Consistent marginals for the spin-½ Ising chain with a field along z

Each site n ∈ ℤ has a spin Sₙ of length ½ (ħ = 1), and

H = Σₙ [−SˣₙSˣₙ₊₁ − Sᶻₙ].

Bound the ground-state energy per site, e, by requiring a cluster's density matrix to look translation invariant.

Gaps and percentages come from the printed, rounded numbers.

On S₁…S₄, sharing each term equally among its copies gives

K = −(1/3) (Sˣ₁Sˣ₂ + Sˣ₂Sˣ₃ + Sˣ₃Sˣ₄) − (1/4) (Sᶻ₁ + Sᶻ₂ + Sᶻ₃ + Sᶻ₄),

whose translates add up to H. The sectors of K begin at −0.541991 for even parity of the number of steps down from all spins up and −0.411 for odd. So e ≥ −0.54200 (bounds are verified and rounded outwards). Averaged over translations, the true state has the same reduced density matrix (marginal) on S₁S₂S₃ and S₂S₃S₄, and minimizing ⟨K⟩ under that condition raises the bound to −0.53395. To see what matters, each row below requires one more operator to have the same mean on all its copies in the cluster. Each was picked for its gain and simplicity, from up to 13 tried at that step.

operator | copies' means in the previous optimal density matrix | e ≥ | part of the full gain so far
Sᶻₙ | 0.471, 0.444, 0.444, 0.471 | −0.53645 | 69%
SˣₙSˣₙ₊₁ | 0.086, 0.056, 0.086 | −0.53395 | 100%

The multipliers of these conditions add terms that cancel between translates. Rounded, they give the certificate

K′ = −0.25 Sˣ₁Sˣ₂ − 0.5 Sˣ₂Sˣ₃ − 0.25 Sˣ₃Sˣ₄ − 0.05 Sᶻ₁ − 0.45 Sᶻ₂ − 0.45 Sᶻ₃ − 0.05 Sᶻ₄.

The sectors of K′ begin at −0.53432 for even parity and −0.495 for odd. So e ≥ −0.53432. The last row's −0.53395 uses the multipliers before rounding, in a separate certificate.

On S₁…S₅, equal shares give −0.53954, and equal marginals on S₁…S₄ and S₂…S₅ give −0.53254.

operator | copies' means in the previous optimal density matrix | e ≥ | part of the full gain so far
SᶻₙSᶻₙ₊₁ | 0.236, 0.224, 0.224, 0.236 | −0.53423 | 76%
Sᶻₙ | 0.475, 0.456, 0.448, 0.456, 0.475 | −0.53260 | 99%

Rounded, the multipliers of these conditions give

K″ = −0.24 Sˣ₁Sˣ₂ − 0.26 Sˣ₂Sˣ₃ − 0.26 Sˣ₃Sˣ₄ − 0.24 Sˣ₄Sˣ₅ − 0.12 Sᶻ₁ − 0.26 Sᶻ₂ − 0.24 Sᶻ₃ − 0.26 Sᶻ₄ − 0.12 Sᶻ₅ + 0.2 Sᶻ₁Sᶻ₂ − 0.2 Sᶻ₂Sᶻ₃ − 0.2 Sᶻ₃Sᶻ₄ + 0.2 Sᶻ₄Sᶻ₅.

The sectors of K″ begin at −0.5326802 for even parity and −0.520 for odd. So e ≥ −0.53269. The last row's −0.53260 uses the multipliers before rounding, and the full −0.53254 uses all the conditions, in separate certificates.

Matrix-product states of bond dimension χ give e ≤ −0.53176 (χ = 2) and −0.53177 (χ = 4 to 32). The best product state found has −0.50000, so the correlation energy is about 0.03177. The table's three lower bounds impose no condition, equal means for the terms of H, and equal marginals. The gap from the third to −0.53177 is given relative to the correlation energy.

cluster | states | no condition | terms of H | marginals | gap | time
S₁S₂ | 4 | −0.560 | −0.560 | −0.560 | 89% | 0.3 s
S₁S₂S₃ | 8 | −0.547 | −0.5387 | −0.5387 | 22% | 0.02 s
S₁…S₄ | 16 | −0.54200 | −0.53395 | −0.53395 | 6.9% | 0.02 s
S₁…S₅ | 32 | −0.53954 | −0.53256 | −0.53254 | 2.4% | 0.03 s
S₁…S₆ | 64 | −0.5381 | −0.53210 | −0.53206 | 0.91% | 0.05 s
S₁…S₇ | 128 | −0.5370 | −0.53193 | −0.53189 | 0.38% | 0.4 s

Hence −0.53189 ≤ e ≤ −0.53177. The lower bound comes from the marginals on S₁…S₇, by a separate certificate that is not printed. On S₁…S₇, operators outside H close 25% of the gap left at −0.53193.

uncertified mean | optimum on 4 spins | on 7 | trial state
SˣₙSˣₙ₊₁ | 0.073 | 0.065 | 0.065
Sᶻₙ | 0.461 | 0.466 | 0.467

The optimum has entropy under 0.01 bits on S₁…S₄ but 0.24 on S₁S₂S₃, a drop that no translation-invariant state can have. On S₁…S₇ the drop is 0.21 bits.

With coefficient g on O = Sᶻₙ, equal marginals within S₁…S₆ and freshly optimized trial states with χ ≤ 16 give:

g | e ≥ | e ≤ | product state | gap | ⟨O⟩ at the optimum | in the trial state
−0.25 | −0.26603 | −0.26588 | −0.26563 | 60% | 0.133 | 0.129
−0.5 | −0.3220 | −0.3183 | −0.3125 | 64% | 0.322 | 0.318
−1 | −0.53206 | −0.53177 | −0.50000 | 0.91% | 0.466 | 0.467
−1.5 | −0.771023 | −0.770982 | −0.750000 | 0.20% | 0.486 | 0.486
−2 | −1.015697 | −1.015687 | −1.000000 | 0.064% | 0.492 | 0.492